Stability against breakup of charges (+2, −1, +2, −2) of masses (5, 5, 3, 1)

Four point charges move in continuous three-dimensional space, with H = Σ pᵢ²/2mᵢ + Σᵢ<ⱼ qᵢqⱼ/rᵢⱼ and ħ = 1. Particles 1 to 4 have charges +2, −1, +2, −2 and masses 5, 5, 3, 1. E is the bottom of the spectrum, at zero total momentum. Labels such as 12 name groups of particles. Is there a bound state, and by how much?

All bounds are rounded outwards (lower ones down, upper ones up), with T and the required −V rounded up. Percentages come from the printed numbers and, except the first trial function's, are rounded down.

By the HVZ theorem the continuum starts at the lowest breakup into two fragments. A trial energy proves binding only against lower bounds on those. A fragment with no attraction counts as 0, and a pair with attraction −g/r and ν = 1/mᵢ + 1/mⱼ has −g²/(2ν). Triples are bounded below by a verified local energy (Barta) or by their pairs. Upper bounds come from Gaussians or from their own breakups. Rounded outwards:
12: g = 2, ν = 0.4, energy −5
14: g = 4, ν = 1.2, energy [−6.6667, −6.6666]
23: g = 2, ν = 8/15, energy −3.75
34: g = 4, ν = 4/3, energy −6
123: [−5.0084, −5.0000], not shown to be below its pair 12
124: [−7.4840, −7.4618], at least 11% below its pair 14
134: [−6.9012, −6.8633], at least 2.9% below its pair 14
234: [−6.2912, −6.2718], at least 4.5% below its pair 34

The breakups are:
fragments | their charges | energy
12 + 34 | +1, 0 | −11
14 + 23 | 0, +1 | [−10.4167, −10.4166]
124 + 3 | −1, +2 | [−7.4840, −7.4618]
134 + 2 | +2, −1 | [−6.9012, −6.8633]
234 + 1 | −1, +2 | [−6.2912, −6.2718]
123 + 4 | +3, −2 | [−5.0084, −5.0000]
13 + 24 | +4, −3 | 0
The lowest is 12 + 34.

A first trial function is exp(−Σ aᵢⱼrᵢⱼ²), with a₁₂ = 7.1, a₁₄ = 0.021, a₂₃ = 0.027, a₃₄ = 2.5 and the rest zero. Its kinetic energy is (3/2)Σaν ≈ (3/2)(7.1 × 0.4 + 0.021 × 1.2 + 0.027 × 8/15 + 2.5 × 4/3) ≈ 9.32. Each ⟨1/r⟩ is √(8/(πΩ)), where Ω is the pair's resistance in a network of conductances aᵢⱼ: Ω₁₂ = 0.1406, Ω₁₃ = 20.95, Ω₁₄ = 21.00, Ω₂₃ = 20.94, Ω₂₄ = 20.99, Ω₃₄ = 0.3981. The potential energy is −2 × 4.256 + 4 × 0.3486 − 4 × 0.3482 − 2 × 0.3487 + 2 × 0.3483 − 4 × 2.529 ≈ −18.63. The total, about −9.31, is 15% short of −11.0000.

Sums of such Gaussians, with every aᵢⱼ locally optimized as a random search adds terms, under a growing cap on their widths, give in ball arithmetic the upper bounds U. Margins are relative, and rounded down.
Gaussians | U | margin below −11.0000 | seconds
1 | −8.82 | −19.9% | 0.06
3 | −10.07 | −8.46% | 0.2
8 | −10.37 | −5.73% | 0.7
20 | −11.0813 | 0.739% | 1.4
60 | −11.1732 | 1.57% | 2.9
200 | −11.1853 | 1.68% | 11
With one Gaussian, this search didn't improve on the function above.

U first passes −11.0000 with 20 Gaussians. The system is bound, by at least 0.185. A separate splitting of H into triples gives E ≥ −12.475, so the binding energy is at most 1.48.

In the last trial state (⟨1/r⟩ is rounded so as to raise the energy, and ⟨r⟩ is uncertified):
pairs | qᵢqⱼ | ⟨1/r⟩ | ⟨r⟩ | ⟨r⟩ of the pair alone
12 | −2 | 4.2409 | 0.384 | 0.300
13 | +4 | 1.3939 | 0.937 | –
14 | −4 | 2.0446 | 0.834 | 0.450
23 | −2 | 1.8844 | 0.864 | 0.400
24 | +2 | 1.5882 | 0.902 | –
34 | −4 | 2.6732 | 0.570 | 0.500
Its potential energy is thus V ≤ −22.369, and its kinetic energy is found to be T ≤ 11.164/m₁ + 10.727/m₂ + 4.9966/m₃ + 5.1419/m₄. For other masses the same state, best dilated, gives E ≤ −V²/(4T). That proves binding if it's below each breakup whose fragments don't have opposite charges, since a 1/r tail binds any that do. For example:
change | T | E ≤ | those breakups ≥ | verdict
m₁ × 0.8 | 11.744 | −10.651 | −10.445 (12 + 34) | bound
m₁ × 1.25 | 10.740 | −11.647 | −11.556 (12 + 34) | bound
m₂ × 0.8 | 11.722 | −10.671 | −10.445 (12 + 34) | bound
m₂ × 1.25 | 10.757 | −11.628 | −11.556 (12 + 34) | bound
m₃ × 0.8 | 11.603 | −10.781 | −10.648 (12 + 34) | bound
m₃ × 1.25 | 10.853 | −11.526 | −11.316 (12 + 34) | bound
m₄ × 0.8 | 12.472 | −10.029 | −10.053 (12 + 34) | undecided
m₄ × 1.25 | 10.158 | −12.314 | −12.059 (12 + 34) | bound
At the original masses it's enough that −V ≥ 22.186 > √(4 × 11.186 × 11.0000). The repulsions add up to at most 8.752 and can only raise thresholds, so they could all be 2.0% stronger.

Suppose that only one level of the trial state's symmetry lay below ρ = −11.0000, which isn't proved. With the state's variance of 4.73 and ρ − U ≥ 0.185, Temple's inequality would give E ≥ −11.18536 − 4.73/0.185 ≥ −36.8, no better than −12.475. A further calculation, which weights the residual by the inverse kinetic energy (Lehmann and Goerisch), would give −11.2613. Without the hypothesis, this shows only that some level lies between that value and ρ.